Temple and Lehmann bounds for the Gaussian well in the d wave

In the continuum in three dimensions, H = −∇² + V(r) (ħ = 1, mass ½), with V(r) = −150e^(−r²). Bound the lowest level E with ℓ = 2, using N-term polynomials in r times r³ e^(−6r) or in r² times r³ e^(−5r²) as reduced radial functions. Errors are relative to the binding energy.

Bounds are rounded outwards (lower ones down, upper ones up), and Temple's parameter ρ is rounded down. Errors and the gap come from the printed numbers.

Temple's bound, E ≥ ⟨H⟩ − σ²/(ρ − ⟨H⟩) with σ² = ⟨H²⟩ − ⟨H⟩², follows from (H − E)(H − ρ) ≥ 0. It needs a ρ above ⟨H⟩ and no higher than the rest of this sector's spectrum. Interval arithmetic shows V + 6/r² ≥ −0.08 + 7.26/sinh²(1.1r) − 154.2024 sech²(1.1r). That Pöschl–Teller potential, a constant plus α²s(s − 1)/sinh²(αr) − α²b(b + 1) sech²(αr) with α = 1.1, s = 3 and b = 10.8, adds −α²(b − s − 2n)² to that constant for n nodes. It therefore has its second level at −0.08 − (1.1·5.8)² ≈ −40.78, so take ρ = −41. For reference, node counting gives −72.5574851 < E < −72.5574850. The tables give the N-term Ritz upper bound, that state's variance and Temple bound, and Lehmann's lower bound. Brackets give errors from the middle of the node count's interval.

For u = r³ e^(−6r), Hu/u = 36/r − 36 − 150e^(−r²). ⟨1/r⟩ = 2 and ⟨e^(−r²)⟩ ≈ 0.7043381, so ⟨H⟩ ≈ −69.65072. The square is 1296/r² − 2592/r + 1296 − 10800e^(−r²)/r + 10800e^(−r²) + 22500e^(−2r²), so ⟨H²⟩ ≈ 6220.800 − 5184.000 + 1296.000 − 16558.376 + 7606.852 + 11811.600 ≈ 5192.876 and σ² ≈ 341.65. Temple subtracts 341.65/28.651 ≈ 11.92.
With u normalized and ru added, the matrices of 1, H and H² are S ≈ [[1, 0.583333], [0.583333, 0.388889]], H ≈ [[−69.6507, −41.028], [−41.028, −25.6094]] and G ≈ [[5192.88, 2939.2], [2939.2, 1773.76]]. From the unrounded entries, Ritz's equation is λ² + 99.3556λ + 2065.70 ≈ 0. Lehmann's bound, the best Temple bound in the span, is the root below ρ of det(G − ρH − λ(H − ρS)), here λ² − 19.2410λ − 7011.49 ≈ 0.
N | Ritz | its σ² | its Temple bound | Lehmann
1 | −69.6 (4.1%) | 342 | −81.6 (12%) | −81.6 (12%)
2 | −69.7 (3.9%) | 288 | −79.8 (10%) | −74.7 (3.0%)
3 | −72.11 (0.62%) | 35.2 | −73.25 (0.95%) | −73.05 (0.68%)
4 | −72.41 (0.20%) | 45.4 | −73.9 (1.9%) | −73.05 (0.68%)
6 | −72.538 (0.027%) | 2.335 | −72.613 (0.077%) | −72.599 (0.057%)
8 | −72.5530 (0.0062%) | 2.03 | −72.618 (0.083%) | −72.579 (0.030%)
At N = 8 (1.0 s), the Ritz state's innermost 1% of probability carries 75% of σ², and its outermost 1% carries 7%.

For u = r³ e^(−5r²), Hu/u = 70 − 100r² − 150e^(−r²). ⟨r²⟩ = 7/20 = 0.35 and ⟨e^(−r²)⟩ = 1000√110/14641 ≈ 0.716350555, so ⟨H⟩ ≈ −72.452583. The square is 4900 − 14000r² + 10000r⁴ − 21000e^(−r²) + 30000r²e^(−r²) + 22500e^(−2r²), so ⟨H²⟩ ≈ 4900.000 − 4900.000 + 1575.000 − 15043.362 + 6837.892 + 11886.340 ≈ 5255.870 and σ² ≈ 6.493. Temple subtracts 6.493/31.45 ≈ 0.2065.
Adding r²u gives S ≈ [[1, 0.35], [0.35, 0.1575]], H ≈ [[−72.4526, −25.4395], [−25.4395, −10.2241]] and G ≈ [[5255.87, 1850.65], [1850.65, 701.044]]. From the unrounded entries, Ritz's equation is λ² + 109.3645λ + 2674.176 ≈ 0. Lehmann's is λ² + 97.51563λ + 1806.845 ≈ 0.
N | Ritz | its σ² | its Temple bound | Lehmann
1 | −72.45 (0.15%) | 6.49 | −72.66 (0.14%) | −72.66 (0.14%)
2 | −72.457 (0.14%) | 6.60 | −72.67 (0.16%) | −72.643 (0.12%)
3 | −72.555892 (0.0022%) | 0.13595 | −72.5603 (0.0039%) | −72.5595 (0.0028%)
4 | −72.55653 (0.0013%) | 0.108 | −72.5600 (0.0035%) | −72.5595 (0.0028%)
6 | −72.5574699 (0.000021%) | 0.00223 | −72.557541 (0.000077%) | −72.557530 (0.000062%)
8 | −72.55748466 (5.4×10⁻⁷%) | 0.0000658 | −72.5574868 (2.4×10⁻⁶%) | −72.5574864 (1.9×10⁻⁶%)
At N = 8 (50 ms), the Ritz state's innermost 1% of probability carries 8% of σ², and its outermost 1% carries 66%. The node count's ρ = −38.7 would take Lehmann's bound to −72.5574863 (1.7×10⁻⁶%).

With ρ = −41, the tables give at best −72.5574864 ≤ E ≤ −72.55748466, a gap of 2.4×10⁻⁶%.